Temple's inequality by Wick ordering in two dimensions

(a) A particle in two dimensions has H = −∇² + V with V = x⁴/5 + 2x²y² + y⁴/10 + x² + y² (ħ²/2m = 1). E₀ is its lowest energy. Enclose E₀ from the mean and variance of H in a Gaussian.
(b) As in (a), with V = x⁴/5 + 2x²y² + y⁴ + x² + y².

Bounds are rounded outwards (lower ones down, upper ones up), and energy variances are rounded up. Gaps and percentages come from the rounded numbers as printed.

(a) The ground state is unchanged by every reversal of coordinates that keeps V; let E₁ be the next such level. With V₀ = 16x²/9 + 16y²/9,
  V − V₀ = (1/5)(x² + 5y²/8 − 35/18)² + (7/320)(y² − 20/3)² + 7x²y²/4 − 140/81
V₀'s first such excited state is the one that grows as x² times its Gaussian, at 4/3 + 4/3 + 8/3 + 8/3 = 8, so E₁ ≥ 8 − 140/81 > 31/5 = ρ. If E₁ ≥ ρ, then (H − E₀)(H − ρ) ≥ 0, so a state of mean energy η < ρ and variance σ² gives Temple's bounds η − σ²/(ρ − η) ≤ E₀ ≤ η.

If a Gaussian φ² gives x the variance α, the Wick powers :x²: = x² − α, :x³: = x³ − 3αx and :x⁴: = x⁴ − 6αx² + 3α² are orthogonal, with ⟨(:xⁿ:)²⟩ = n!αⁿ. Mixed powers are their products. In them, the constant term of Hφ/φ is η and the rest gives σ².

Take φ = e^(−x² − y²/2), with variances (1/4, 1/2). Then
  Hφ/φ = x⁴/5 + 2x²y² + y⁴/10 − 3x² + 3
    = (1/5):x⁴: + 2:x²y²: + (1/10):y⁴: − (17/10):x²: + (4/5):y²: + 209/80
  σ² = (1/5)²(3/32) + 2²(1/16) + (1/10)²(3/2) + (17/10)²(1/8) + (4/5)²(1/2) ≤ 0.95
with 38% of that from :x²:. So η = 209/80 and E₀ ≥ 209/80 − 0.95/(31/5 − 209/80) = 53903/22960 > 2.347.

Take φ = e^(−3x²/4 − 3y²/4), with variances (1/3, 1/3). Then
  Hφ/φ = x⁴/5 + 2x²y² + y⁴/10 − 5x²/4 − 5y²/4 + 3
    = (1/5):x⁴: + 2:x²y²: + (1/10):y⁴: − (11/60):x²: − (23/60):y²: + 112/45
  σ² = (1/5)²(8/27) + 2²(4/81) + (1/10)²(8/27) + (11/60)²(2/9) + (23/60)²(2/9) ≤ 0.253
with 78% of that from :x²y²:. So η = 112/45 and E₀ ≥ 112/45 − 0.253/(31/5 − 112/45) > 2.420.

So 2.420 ≤ E₀ ≤ 2.489, a gap of 2.8% of the zero-point energy. Numerically (uncertified) E₀ ≈ 2.4646. On the same scale the lower bounds 2.347 and 2.420 miss it by 4.8% and 1.8%, and the upper bounds 2.613 and 2.489 by 6.0% and 0.99%.

(b) With V₀ = 9x²/4 + 4y²,
  V − V₀ = (1/5)(x² + 5y²/3 − 25/8)² + (4/9)(y² − 33/32)² + 4x²y²/3 − 621/256
V₀'s first such excited state is the one that grows as x² times its Gaussian, at 3/2 + 2 + 3 + 3 = 19/2, so E₁ ≥ 19/2 − 621/256 > 7 = ρ.

Take φ = e^(−x² − y²), with variances (1/4, 1/4). Then
  Hφ/φ = x⁴/5 + 2x²y² + y⁴ − 3x² − 3y² + 4
    = (1/5):x⁴: + 2:x²y²: + :y⁴: − (11/5):x²: − :y²: + 57/20
  σ² = (1/5)²(3/32) + 2²(1/64) + (3/32) + (11/5)²(1/8) + (1/8) ≤ 0.89
with 68% of that from :x²:. So η = 57/20 and E₀ ≥ 57/20 − 0.89/(7 − 57/20) = 875/332 > 2.635.

Take φ = e^(−3x²/4 − y²), with variances (1/3, 1/4). Then
  Hφ/φ = x⁴/5 + 2x²y² + y⁴ − 5x²/4 − 3y² + 7/2
    = (1/5):x⁴: + 2:x²y²: + :y⁴: − (7/20):x²: − (5/6):y²: + 661/240
  σ² = (1/5)²(8/27) + 2²(1/36) + (3/32) + (7/20)²(2/9) + (5/6)²(1/8) ≤ 0.331
with 34% of that from :x²y²:. So η = 661/240 and E₀ ≥ 661/240 − 0.331/(7 − 661/240) > 2.676.

So 2.676 ≤ E₀ ≤ 2.755, a gap of 2.9% of the zero-point energy. Numerically (uncertified) E₀ ≈ 2.7237. On the same scale the lower bounds 2.635 and 2.676 miss it by 3.3% and 1.8%, and the upper bounds 2.850 and 2.755 by 4.6% and 1.1%.